Temple and Schur bounds for V₆ as a square bipyramid

Sites 1, 2, 3, 4, 6 are V⁴⁺ (s = 1/2); site 5 is V³⁺ (s = 1). H = Σ J Sᵢ·Sⱼ over 12 bonds (model values, cm⁻¹):
J = 200 on 1–2, 1–4, 2–3, 3–4
J = 100 on 1–6, 2–6, 3–6, 4–6
J = 24 on 4–5
J = 20 on 1–5, 2–5, 3–5
Bound E(S), the lowest energy of total spin S, and find the ground state's spin.

Bounds are rounded outwards (lower ones down, upper ones up), and the squared elements w and the terms of Schur's sum are rounded up. Errors and differences come from the printed numbers.

With S(…) summing spins, H is H₀ = 200 S(1,3)·S(2,4) + 100 S(1,2,3,4)·S₆ + 20 S(1,2,3,4,6)·S₅ plus V = 4 S₄·S₅ − 20 S₅·S₆. If S(1,3), S(2,4), S(1,2,3,4) and S(1,2,3,4,6) have spins a, b, c and d, H₀ has Kambe's levels ε = −100 a(a+1) − 100 b(b+1) + 50 c(c+1) + 40 d(d+1) + 10 S(S+1) − 57.5. Piece by piece,
  4 S₄·S₅ ≥ −4×(1/2)×(1 + 1) = −4
  −20 S₅·S₆ ≥ −20×1×(1/2) = −10
So V ≥ −4 − 10 = −14.

By Weyl, a sector's nth level is at least its nth ε − 14; ρ is this bound for n = 2. Its first Kambe state has ⟨H⟩ = η ≥ E, where each bond of V adds J × projection factors × the dot product of the groups it joins. V's squared elements w to other states follow from 6j symbols, and only nonzero ones are listed. Temple gives E ≥ η − Σw/(ρ − η) if η < ρ. The Schur complement gives E ≥ L if L < ρ and Σ w/(ε − 14 − L) ≤ η − L.

S = 1/2, 9 multiplets: (a, b, c, d) = (1, 1, 0, 1/2) at ε = −420, (1, 1, 1, 1/2) at −320, (1, 1, 1, 3/2) at −200, (0, 1, 1, 1/2) at −120, …
  η = −420 + 0 − 20×(−1) = −400, and ρ = −334.
  To (1, 1, 1, 1/2) at −320: w = 4²×2/9 < 3.556
  To (1, 1, 1, 3/2) at −200: w = 4²×1/9 < 1.778
  To (1, 0, 1, 1/2) at −120: w = 4²×1/9 < 1.778
  To (1, 0, 1, 3/2) at 0: w = 4²×1/18 < 0.8889
  Temple: E ≥ −400 − 8.0009/66 ≥ −400.1213.
  Schur: L = −400.0724 works, as 3.556/66.0724 + 1.778/186.0724 + 1.778/266.0724 + 0.8889/386.0724 ≤ 0.05382 + 0.00956 + 0.00669 + 0.00231 = 0.07238 ≤ 0.0724.

S = 3/2, 10 multiplets: (a, b, c, d) = (1, 1, 0, 1/2) at ε = −390, (1, 1, 1, 1/2) at −290, (1, 1, 1, 3/2) at −170, (0, 1, 1, 1/2) at −90, …
  η = −390 + 0 − 20×(1/2) = −400, and ρ = −304.
  To (1, 1, 1, 1/2) at −290: w = 4²×1/18 < 0.8889
  To (1, 1, 1, 3/2) at −170: w = 4²×5/18 < 4.445
  To (1, 0, 1, 1/2) at −90: w = 4²×1/36 < 0.4445
  To (1, 0, 1, 3/2) at 30: w = 4²×5/36 < 2.223
  Temple: E ≥ −400 − 8.0014/96 ≥ −400.0834.
  Schur: L = −400.0367 works, as 0.8889/96.0367 + 4.445/216.0367 + 0.4445/296.0367 + 2.223/416.0367 ≤ 0.00926 + 0.02058 + 0.00151 + 0.00535 = 0.0367 ≤ 0.0367.

Diagonalization certifies −400.06360 ≤ E(1/2) ≤ −400.06359. Errors from that upper end, relative to η − E ≈ −400 + 400.06359 = 0.06359, with Schur and Ritz keeping the lowest Kambe states exactly:
  Weyl: ≥ −434 (53368%)
  Temple: ≥ −400.1213 (91%)
  1 state: ≥ −400.0724 (14%), ≤ −400 (100%)
  2 states: ≥ −400.0650 (2.2%), ≤ −400.0493 (22%)
  3 states: ≥ −400.06416 (0.90%), ≤ −400.0547 (14%)
  5 to 6 states: ≥ −400.06375 (0.25%), ≤ −400.0616 (3.1%)
Second-order perturbation theory, −400 − 3.556/100 − 1.778/220 − 1.778/300 − 0.8889/420 ≈ −400.0517, is too high by 19% of η − E.

For other spins Weyl gives E(5/2) ≥ −134 from (1, 1, 1, 3/2), E(7/2) ≥ 336 from (1, 1, 2, 5/2). So S = 1/2 is lowest, by between −400.0367 + 400.06359 = 0.02689 and −400 + 400.0636 = 0.0636 cm⁻¹.